The spectral gap from a supersymmetric partner

(a) On the line let W = x|x| + x and H₋ = −d²/dx² + W² − W′. Its gap Δ is the slowest relaxation rate of the diffusion dX = −2W(X)dt + √2·dB. Bound Δ.
(b) As in (a), with W = (3/2)x|x| + x.

Bounds are rounded outwards (lower ones down, upper ones up). Percentages come from the rounded numbers as printed.

(a) With Q = d/dx + W, H₋ = Q†Q annihilates the normalizable exp(−∫W). QQ† has the same spectrum without that zero, so Δ is the lowest level of H = QQ† = −d²/dx² + V, with V = W² + W′. V and its ground state are even, so only x > 0 is written. For x > 0, V = x⁴ + 2x³ + x² + 2x + 1.

As H = H₋ + 2W′ and
  2W′ − 2 = 4x ≥ 0
the Bakry–Émery bound is Δ ≥ 2.

For real w(x), integrating ‖ψ′ + wψ‖² by parts gives H = A†A + U, with A = d/dx + w and U = V + w′ − w² (w(0) = 0 leaves no boundary term). As A†A ≥ 0, Δ ≥ inf U, and a number lies under U if the difference can be written with no negative term.

With w = ax, U = x⁴ + 2x³ + (1 − a²)x² + 2x + a + 1, and inf U is largest near a = 2.39. For w = 19x/8,
  w′ = 19/8 and w² = 361x²/64
  U = x⁴ + 2x³ − 297x²/64 + 2x + 27/8
  U − 27/8 = x⁴ + 2x³ − 297x²/64 + 2x = x(x − 2/3)²(x + 4/3) + 2x(x − 5/6)² + 5x²/192 + x/54 ≥ 0
so Δ ≥ 27/8 = 3.375.

No orthogonality is needed for an upper bound on the partner. The state ψ = e^(−a²x²/2) has ⟨xⁿ⁺²⟩/⟨xⁿ⟩ = (n + 1)/(2a²) and ⟨x⟩ = 1/(√π·a), and kinetic energy a²/2. So ⟨H⟩ = a²/2 + 3/(4a⁴) + 2/(√π·a³) + 1/(2a²) + 2/(√π·a) + 1, which has a minimum near a = 1.57, and a = 8/5 gives Δ ≤ 32/25 + 1875/16384 + 125/(256√π) + 25/128 + 5/(4√π) + 1 < 3.5705.

So 3.3750 ≤ Δ ≤ 3.5705, a gap of 5.5% of Δ itself. Numerically (uncertified) Δ ≈ 3.56659. On the same scale the lower bounds 2.0000 and 3.3750 miss it by 44% and 5.4%, and the upper by 0.11%.

(b) For x > 0, V = 9x⁴/4 + 3x³ + x² + 3x + 1.

As H = H₋ + 2W′ and
  2W′ − 2 = 6x ≥ 0
the Bakry–Émery bound is Δ ≥ 2.

With w = ax, U = 9x⁴/4 + 3x³ + (1 − a²)x² + 3x + a + 1, and inf U is largest near a = 2.91. For w = 29x/10,
  w′ = 29/10 and w² = 841x²/100
  U = 9x⁴/4 + 3x³ − 741x²/100 + 3x + 39/10
  U − 39/10 = 9x⁴/4 + 3x³ − 741x²/100 + 3x = x(x − 2/3)²(9x/4 + 5) + x(x − 523/600)² + 719x/40000 ≥ 0
so Δ ≥ 39/10 = 3.9.

The state ψ = e^(−a²x²/2) has ⟨xⁿ⁺²⟩/⟨xⁿ⟩ = (n + 1)/(2a²) and ⟨x⟩ = 1/(√π·a), and kinetic energy a²/2. So ⟨H⟩ = a²/2 + 27/(16a⁴) + 3/(√π·a³) + 1/(2a²) + 3/(√π·a) + 1, which has a minimum near a = 1.74, and a = 7/4 gives Δ ≤ 49/32 + 432/2401 + 192/(343√π) + 8/49 + 12/(7√π) + 1 < 4.1575.

So 3.9000 ≤ Δ ≤ 4.1575, a gap of 6.2% of Δ itself. Numerically (uncertified) Δ ≈ 4.15368. On the same scale the lower bounds 2.0000 and 3.9000 miss it by 52% and 6.1%, and the upper by 0.092%.